Does a four-body molecule of mass ratio 12 lie below its two atoms?

In the 3D continuum and in atomic units, two particles of mass 12 and charge 1 and two of mass 1 and charge −1 interact by Coulomb forces alone. No exchange symmetry is imposed. Bound E, the bottom of the spectrum at zero total momentum.

Final and intermediate bounds are rounded outwards (lower ones down, upper ones up), with their coefficients rounded in the safe direction. Gaps come from the printed bounds.

1. Hylleraas and Ore's state. Call the positive particles 3 and 4, a distance R apart. Take ψ = φ + χ, with φ = exp(−(12r₁₃ + r₁₄ + 12r₂₄ + r₂₃)/2) and χ the same with 1 and 2 swapped. ψ is also unchanged by swapping 3 with 4, or (1, 2) with (3, 4). So the two repulsions, the four attractions and the four ⟨p²⟩ are each equal, and χ² counts as φ². At fixed R the integrals over 1 and 2 factor into convolutions, here divided by 4π.
For φ², in units of 2/2924207, e^(−12r) with e^(−r) gives f = −(48/R − 1716)e^(−R) + (48/R + 143)e^(−12R). A factor 1/r on the first gives g = −(143/R − 20449/2)e^(−R) + (143/R)e^(−12R) and one on the second gives h = (1716/R)e^(−R) − (1716/R + 20449/2)e^(−12R).
The norm is ∫f²R² ≈ 697241, each repulsion is ∫f²R = 385299937/576 + 2304·ln(169/48) ≈ 671824, and the attractions are ∫fgR² ≈ 4210530 and ∫fhR² ≈ 673690. By parts, each p² gives (12∫fgR² + ∫fhR²)/2 ≈ 25600000.
For φχ, in units of 1/13182, e^(−13r/2) with e^(−13r/2) gives f = (12 + 78R + 169R²)e^(−13R/2). A factor 1/r on the first gives g = (78 + 507R)e^(−13R/2).
The norm is ∫f²R² = 4752/2197, each repulsion is ∫f²R = 1200/169, and the attractions are ∫fgR² = 1512/169. With θ the angle at 1, ∇₁φ·∇₁χ = (6 + (145/4)·cos θ)φχ, and by parts 1 + cos θ averages like 4/(13r₁₃). So each p² gives (145/13)∫fgR² − (121/4)∫f²R² = 75492/2197.
Adding them with the weights 1 and (1331/12)², the squared ratio of their units, ⟨pᵢ²⟩ ≤ 35.9505 for all four, and the four attractions less the two repulsions are at least 12.0057. As Σ 1/(2mᵢ) = 13/12, the best dilation gives E ≤ −12.0057²/(4·(13/12)·35.9505) ≤ −0.9252.

2. Equal shares. Drop the repulsions, and let each particle split its kinetic energy equally among its attractive pairs. Each of the 4 pairs is a hydrogen atom, ak² − 1/r ≥ −1/(4a), where k is conjugate to r and a = 1/48 + 1/4 = 13/48. So E ≥ −4/(4·(13/48)) = −48/13 ≥ −3.6924.

3. Tuned shares. Write the momenta as Q/2 + uᵢ for the positive particles and −Q/2 + vⱼ for the negative ones, where Σ uᵢ = Σ vⱼ = 0. Let S = Σ uᵢ² and S′ = Σ vⱼ². The commutators of rᵢⱼ with uᵢ, −vⱼ and Q are 1/2, 1/2 and 1 times the canonical one. The kinetic energy is S/24 + S′/2 + 13Q²/48. Since (1/2)·0.248 + (1/2)·0.859 + 0.4465 = 1, k = 0.248uᵢ − 0.859vⱼ + 0.4465Q is conjugate to rᵢⱼ, and Σ k² ≤ 0.12301S + 1.4758S′ + 0.79745Q². With a = 0.338, aΣ k² is at most the kinetic energy, term by term, so E ≥ −4/(4·0.338) = −500/169 ≥ −2.9586.

4. Onsager's argument. Split 1/r = w + s with s = δ/(e^(δr) − 1). At wavenumber cδ, w's Fourier transform is proportional to 1/c² − Σ 2n/(n² + c²)², which is positive (Mathieu). So Σ qᵢqⱼw ≥ 0 with i = j included, and w(0) = δ/2. The w terms of all pairs are at least −(2 + 2)δ/4. Of the s terms keep only the attractions, with the last step's a and Hulthén's ak² − s ≥ −(1 − aδ)²/(4a):
E ≥ −4(1 − 0.338δ)²/(4·0.338) − δ ≥ −2.9586 + δ − 0.338δ². At δ = 1.5, E ≥ −2.2191.

Result: −2.2191 ≤ E ≤ −0.9252. Relative to the binding of two separate atoms, 12/13, the gaps are 300% (equal shares), 220% (tuned shares) and 140% (Onsager). Two separate atoms of reduced mass 12/13 have the energy −12/13. The trial state is at least 0.23% lower, so the system can't split that way (an ion and a free particle aren't examined). Both energies scale with the reduced mass, so that holds at every mass ratio.